Sums of squares for the gap of a 5-state chain with a matrix-product ground state

On an infinite chain with the states |0⟩, |1⟩, |2⟩, |3⟩, |4⟩, Ω has amplitudes ⋯A(s₁)A(s₂)⋯, where
A(0) = [[0,0,1], [0,0,0], [0,0,0]]
A(1) = [[0,0,0], [0,0,0], [1,0,0]]
A(2) = [[0,0,0], [1,0,0], [0,1,0]]
A(3) = [[0,1,0], [0,0,1], [0,0,0]]
A(4) = [[1,0,0], [0,1,0], [0,0,−1]]
In H = Σhᵢ, each h = 3P₁ + P₂ + 3P₃ + 2P₄ + 2P₅ + 3P₆ acts on 2 adjacent sites. The P's project on the spans of these orthogonal vectors (squared norms in brackets):
P₁: φ₁ = |00⟩ (1); φ₂ = |03⟩ (1); φ₃ = |11⟩ (1); φ₄ = |12⟩ (1); φ₅ = |21⟩ (1); φ₆ = |30⟩ (1)
P₂: φ₇ = |01⟩ + |23⟩ − |44⟩ (3); φ₈ = |01⟩ − 3|10⟩ + |23⟩ − 3|32⟩ + 2|44⟩ (24)
P₃: φ₉ = |02⟩ − |20⟩ − |34⟩ (3); φ₁₀ = |02⟩ + |20⟩ − |43⟩ (3)
P₄: φ₁₁ = |04⟩ + |33⟩ (2); φ₁₂ = |04⟩ − |33⟩ + 2|40⟩ (6)
P₅: φ₁₃ = |13⟩ − |24⟩ + |31⟩ (3); φ₁₄ = |13⟩ − |31⟩ + |42⟩ (3)
P₆: φ₁₅ = |14⟩ − |22⟩ (2); φ₁₆ = |14⟩ + |22⟩ + 2|41⟩ (6)
Bound the bulk gap Δ.

All bounds are rounded outwards (lower ones down, upper ones up). The percentage width comes from the printed bounds, as does the percentage after “at least”, which is rounded down.

The entries of A(s₁)A(s₂) give the 2-site states that occur in Ω:
(1,1): |01⟩ + |32⟩ + |44⟩
(1,2): |02⟩ + |34⟩ + |43⟩
(1,3): −|04⟩ + |33⟩ + |40⟩
(2,1): |24⟩ + |31⟩ + |42⟩
(2,2): |23⟩ + |32⟩ + |44⟩
(2,3): |20⟩ − |34⟩ + |43⟩
(3,1): |14⟩ + |22⟩ − |41⟩
(3,2): |13⟩ + |24⟩ − |42⟩
(3,3): |10⟩ + |23⟩ + |44⟩
They span 9 of 25 dimensions. Products of length 2 span all 3×3 matrices and 3 sites have exactly 9 zero-energy states. So on any longer stretch those differ only by their end indices, and Ω is the infinite chain's only one.

The transfer map E(X) = ΣA(s)XA(s)ᵀ is [[1,1,1], [1,1,1], [1,1,1]] on X₁₁,X₂₂,X₃₃, [[1,1], [1,−1]] on X₁₂,X₂₃ (likewise transposed) and −1 on X₁₃ (likewise transposed). From (x + 1)²x²(x − 3)(x² − 2)² = 0 its top eigenvalue is λ = 3, with left eigenvector L = diag(1, 1, 1) and right R = diag(1, 1, 1). The next in modulus is 1.414, so the correlation length is 1.33.

Upper bound. Superpose, with phases zˣ = e^(ikx), the states in which site x has B in place of A, where B(0) = 0, B(1) = 0, B(2) = 3e₃₁, B(3) = 2e₁₁ + e₃₃, B(4) = 3e₂₁ + e₃₂ in matrix units eᵢⱼ. A term of H feels only the copies with B under it, and each φ with N ≠ 0 contributes:
φ | N = ⟨φ|BA + zAB⟩ | weight × tr(N†LNR)/‖φ‖²
φ₂ | ze₁₃ | 3
φ₆ | 2e₁₃ | 12
φ₇ | (−3−z)e₂₁ + (2+z)e₃₂ | 5 + (10/3) cos k
φ₈ | (6−z)e₂₁ + (2−2z)e₃₂ | 15/8 − (5/6) cos k
φ₉ | −2e₁₁ − ze₂₂ − 2e₃₃ | 9
φ₁₀ | ze₁₁ − 3e₂₂ + (2+z)e₃₃ | 15 + 4 cos k
φ₁₁ | (2+z)e₁₂ + ze₂₃ | 6 + 4 cos k
φ₁₂ | (−2+z)e₁₂ + (6−z)e₂₃ | 14 − (16/3) cos k
φ₁₃ | (−2−z)e₃₁ | 10/3 + (8/3) cos k
φ₁₄ | −ze₃₁ | 2/3
The sum 559/8 + (47/6) cos k, over λ²tr(LR) = 27, is the energy per site: 1865/648 at k = 0. Copies 0,1,2,3 sites apart overlap by 8/3, 19/27, 22/27, 38/243, and the Fourier sum of all overlaps is the squared norm per site, 46/7. So Δ ≤ 0.438. The single mode Σₓe^(ikx)(Oₓ − ⟨O⟩)Ω with O = |4⟩⟨1| and k = π gives 10/9. Optimizing B on 1, 2, 3 sites (36, 180, 900 parameters, 6 s) gives Δ ≤ 0.434, 0.391, 0.385 at k = 0.

Lower bounds. Let εₘ be the least nonzero level of m consecutive terms with open ends. Terms more than 1 apart commute, so their products are ≥ 0, and ‖h‖ ≤ 3. Squaring the block and adding its translates, as Knabe did, then gives Δ ≥ (mεₘ − 3)/(m − 1), which no length below makes positive. More flexibly, a semidefinite program makes Σᵢⱼhᵢhⱼ/(m − |i − j|) − γΣhᵢ/m + Y⊗1 − 1⊗Y ≥ 0 on the block, where Y acts on the excited states of m − 1 terms, within each class of strings that they connect. Over all translates Y cancels and only distant products are missing, so H² ≥ γH and Δ ≥ γ.
m | largest matrix | εₘ ≥ | unknowns in Y | γ | seconds
2 | 19 | 0.4859 | 21 | fails (≈ −0.88) | 0.06
3 | 85 | 0.4550 | 768 | 0.211 | 0.8
4 | 381 | 0.4250 | – | not run | 0.5

What mattered at m = 3. Each version of that inequality is limited by a worst block state (uncertified), whose products at distance 0, 1, … add up to about the best γ, in units of its energy. With Y = 0 it has 26.4, 47.2, 26.4% of its energy on successive terms, whereas Y forces equal shares.
version | % of its energy in the leading parts of h | products by distance | γ
Y = 0 | P₅: 25, P₃: 19, P₁: 17, P₄: 15, the rest: 24 | 2.404, −2.838, 0.092 | none
no products beyond distance 1 | P₂: 45, P₁: 26, P₃: 14, P₅: 11, the rest: 4 | 1.975, −2.558 | none
full | P₁: 23, P₂: 22, P₅: 17, P₃: 16, the rest: 22 | 2.263, −2.177, 0.126 | 0.211
The best trial state puts 20, 17, 28, 26, 8, 1% of its energy in P₁, P₂, P₃, P₄, P₅, P₆.

So 0.211 ≤ Δ ≤ 0.385, a width of 45% of the upper bound. The level ε₄ exceeds Δ by at least 10%. A ring of 6 sites has gap 0.375 (uncertified).